Bounds from closed walks for the mass-imbalanced Hubbard model on a two-dimensional net with four-rings, 10-rings and five sites per cell at n = 1

Spin-½ electrons move on an infinite two-dimensional lattice with sites A, B, C, D and E in each cell. Each cell's bonds, with the far end's cell offset in brackets, are of four types:
  α: A–C, A–D
  β: B–C, B–D
  γ: B–E, B–E(0,1)
  δ: B–A(1,1)
Coordination numbers are 3 for A, 5 for B, and 2 for C, D and E.

  H = Σ_bonds [−t↑ T↑_ij − t↓ T↓_ij] + Σ_sites U d_i,

with T↑_ij = c†_i↑ c_j↑ + h.c., T↓_ij = c†_i↓ c_j↓ + h.c., n_i = n_i↑ + n_i↓ and d_i = n_i↑ n_i↓. Here t↑ = 1, t↓ = 0.6 and U = 8. There is n = 1 electron per site, with any magnetization, and e is the ground-state energy per site. What do closed walks prove about e and ⟨d⟩?

Bounds are rounded outwards (lower ones down, upper ones up). Gaps come from the printed bounds, as does the percentage after “at least”, which is rounded down.

The Langer–Mattis bound. The lattice is bipartite, so averaging over particle–hole conjugation makes every ⟨n_iσ⟩ = ½. Then b_iσ = (2n_i,−σ − 1)c_iσ has {b, b†} = 1 and ⟨{c, b†}⟩ = 0, so c and b obey Pauli's principle as two orbitals would. Since d = (c†b + b†c)/4 + n_σ/2, H is quadratic in them apart from U/4 per site, and a level ε of the spin-up hopping matrix gives the block [[ε, 1.25], [1.25, 0]] for spin up and 0.6 times that for spin down, with U shared in the ratio of the hoppings. Filling the negative levels gives
  e ≥ 2 − avg √(0.64ε² + 4),
where avg is the mean over that matrix's spectrum. The Fermi sea of the mean hopping in a staggered magnetic field ±Δ has ⟨d_i⟩ = ¼ − m_i², m_i being its staggered shift of ⟨n_i↑⟩. With |U|m² ≥ 2Δm − Δ²/|U|,
  e ≤ 2 + Δ²/8 − avg √(0.64ε² + Δ²).

At wave vector k the levels solve ε⁵ − (7 + 2 cos k₂)ε³ + (4 cos(k₁ + k₂))ε² + (4 + 4 cos k₂)ε = 0. Let w count the walks of j steps to each site. Then Σw², averaged over the start, is M_2j = avg ε^2j.
  From A, by j:
    1: 1 on B(−1,−1), C, D. Σw² = 3.
    2: 3 on A; 2 on B; 1 on C(−1,−1), D(−1,−1), E(−1,−1), E(−1,0). Σw² = 17.
    3: 7 on B(−1,−1); 5 on C, D; 2 on A(−1,−1), E, E(0,1), A(1,1); 1 on B(−1,−2), B(−1,0). Σw² = 117.
    4: 17 on A; 16 on B; 9 on C(−1,−1), D(−1,−1); 8 on E(−1,−1), E(−1,0); 2 on B(−2,−2), B(0,−1), B(0,1), C(1,1), D(1,1); 1 on C(−1,−2), D(−1,−2), E(−1,−2), C(−1,0), D(−1,0), E(−1,1), A(0,−1), A(0,1). Σw² = 863.
  From B, by j:
    1: 1 on C, D, E, E(0,1), A(1,1). Σw² = 5.
    2: 5 on B; 2 on A; 1 on B(0,−1), B(0,1), C(1,1), D(1,1). Σw² = 33.
    3: 7 on C, D, A(1,1); 6 on E, E(0,1); 2 on B(−1,−1), B(1,1); 1 on C(0,−1), D(0,−1), E(0,−1), C(0,1), D(0,1), E(0,2), A(1,0), A(1,2). Σw² = 235.
    4: 33 on B; 16 on A; 10 on B(0,−1), B(0,1); 9 on C(1,1), D(1,1); 2 on C(−1,−1), D(−1,−1), E(−1,−1), E(−1,0), A(0,−1), A(0,1), E(1,1), E(1,2), A(2,2); 1 on B(0,−2), B(0,2), C(1,0), D(1,0), C(1,2), D(1,2). Σw² = 1749.
  From C (and likewise D), by j:
    1: 1 on A, B. Σw² = 2.
    2: 2 on C, D; 1 on B(−1,−1), E, E(0,1), A(1,1). Σw² = 12.
    3: 7 on B; 5 on A; 1 on C(−1,−1), D(−1,−1), E(−1,−1), E(−1,0), B(0,−1), B(0,1), C(1,1), D(1,1). Σw² = 82.
    4: 12 on C, D; 9 on B(−1,−1), A(1,1); 8 on E, E(0,1); 2 on A(−1,−1), B(1,1); 1 on B(−1,−2), B(−1,0), C(0,−1), D(0,−1), E(0,−1), C(0,1), D(0,1), E(0,2), A(1,0), A(1,2). Σw² = 596.
  From E, by j:
    1: 1 on B(0,−1), B. Σw² = 2.
    2: 2 on E; 1 on C(0,−1), D(0,−1), E(0,−1), C, D, E(0,1), A(1,0), A(1,1). Σw² = 12.
    3: 6 on B(0,−1), B; 2 on A(0,−1), A; 1 on B(0,−2), B(0,1), C(1,0), D(1,0), C(1,1), D(1,1). Σw² = 86.
    4: 12 on E; 8 on C(0,−1), D(0,−1), C, D, A(1,0), A(1,1); 7 on E(0,−1), E(0,1); 2 on B(−1,−2), B(−1,−1), B(1,0), B(1,1); 1 on C(0,−2), D(0,−2), E(0,−2), C(0,1), D(0,1), E(0,2), A(1,−1), A(1,2). Σw² = 650.
Carried on to j = 6, this gives M_2 = (3 + 5 + 2 × 2 + 2)/5 = 2.8, M_4 = (17 + 33 + 2 × 12 + 12)/5 = 17.2, M_6 = (117 + 235 + 2 × 82 + 86)/5 = 120.4, M_8 = (863 + 1749 + 2 × 596 + 650)/5 = 890.8, M_10 = 6830.8 and M_12 = 53832.4.

In x = ε², the square root has negative even derivatives and positive odd ones. So Gauss's quadrature overestimates its mean, and Radau's, with an extra node at x = 0, underestimates it.
  One Gauss node, at M_2: e ≥ 2 − √(0.64 × 2.8 + 4) ≥ −0.4067.
  One Radau node, at M_4/M_2 = 43/7 with weight M_2²/M_4 = 98/215, and Δ = 3.8: 2 + 1.805 − (117/215) × 3.8 − (98/215)√(0.64 × 43/7 + 14.44) gives e ≤ −0.2166.
More nodes are zeros of the orthogonal polynomials P_(j+1) = εP_j − a_j P_(j−1), with a_j = 2.8, 117/35, 430/273, 4256/1677, 17979/6536, 173161/70072. Each sum is of weight × square root, and its bound is certified from unrounded values.
  Gauss, to M_6: 39x² − 301x + 172 = 0 at 0.62147 and 7.09648; 0.66355 × 2.09708 + 0.33645 × 2.92263 ≈ 2.37484, so e ≥ −0.3749.
  Radau, to M_8, Δ = 3.8: 43x² − 441x + 860 = 0 at 2.61884 and 7.63698; 0.42419 × 3.80000 + 0.31834 × 4.01448 + 0.25747 × 4.39632 ≈ 4.02181, so e ≤ −0.2168.
  Gauss, to M_10: 152x³ − 1977x² + 6267x − 1844 = 0 at 0.32715, 4.57624 and 8.10318; 0.56838 × 2.05168 + 0.25049 × 2.63226 + 0.18113 × 3.03085 ≈ 2.37447, so e ≥ −0.3745.
  Radau, to M_12, Δ = 3.8: 1844x³ − 28541x² + 122763x − 113508 = 0 at 1.26756, 5.71928 and 8.49092; 0.34059 × 3.80000 + 0.29337 × 3.90528 + 0.24530 × 4.25445 + 0.12074 × 4.45805 ≈ 4.02182, so e ≤ −0.2168.
Walks of 16, 24 or 32 steps give −0.3745 ≤ e ≤ −0.2168, in <0.1 s. By Radau's rule the lower formula is at most −0.3744.

Anderson's bound instead spreads one cell of H − μN over equivalent terms of an operator h on the sites A00 B00 C00 D00 E00 A11, numbered from 1, and takes its lowest level over all particle numbers. Sites are named by position, so B10 is site B of cell (1,0). The best weights, at μ = 4, round to
  h = −1.2(T↓_13 + T↓_14)/2 − 1.2(T↓_23 + T↓_24)/2 − 1.2 T↓_25 − 0.6 T↓_26 − 2(T↑_13 + T↑_14)/2 − 2(T↑_23 + T↑_24)/2 − 2 T↑_25 − T↑_26 + 7.15 d_1 + 0.85 d_6 + 8 d_2 + 16(d_3 + d_4)/2 + 8 d_5 − 3.57 n_1 − 0.43 n_6 − 4 n_2 − 8(n_3 + n_4)/2 − 4 n_5.
With 0, 1, 2, … electrons the lowest levels are about 0.00, −6.66, −11.58, −15.75, −18.96, −21.57, −22.018, −21.58, −18.96, −15.75, −11.59, −6.66, 0.00. The proved minimum gives e ≥ [−22.0180 + 4 × 5]/5 = −0.4036.
Below, U varies, and the best bounds' gap is relative to |upper bound|.
U | Langer–Mattis | cluster | upper bound | gap
2 | −0.7476 | −0.8838 | −0.6255 | 20%
4 | −0.5714 | −0.6523 | −0.3970 | 44%
8 | −0.3745 | −0.4036 | −0.2168 | 73%
16 | −0.2119 | −0.2178 | −0.1110 | 91%
32 | −0.1104 | −0.1112 | −0.0558 | 98%
The cluster is better in no row. At large U the two formulas tend to −3.584/|U| and −1.792/|U|.

At U = 8, a matrix-product state of bond dimension 120 on independent strips improves the upper bound to −0.2491, so at least 20% of the gap between the two 32-step bounds lies on the upper side. Thus −0.3745 ≤ e ≤ −0.2491. The lower bound comes from walks of 32 steps, by a separate certificate that is not shown. Since e is concave in U with slope ⟨d⟩, the chord to U = 32 gives ⟨d⟩ ≥ (−0.1104 + 0.2491)/24 ≥ 0.005, and that to U = 4 gives ⟨d⟩ ≤ (−0.2491 + 0.5714)/4 ≤ 0.081. Uncertified, the lower formula's slope is 0.034, and the best trial state has 0.028.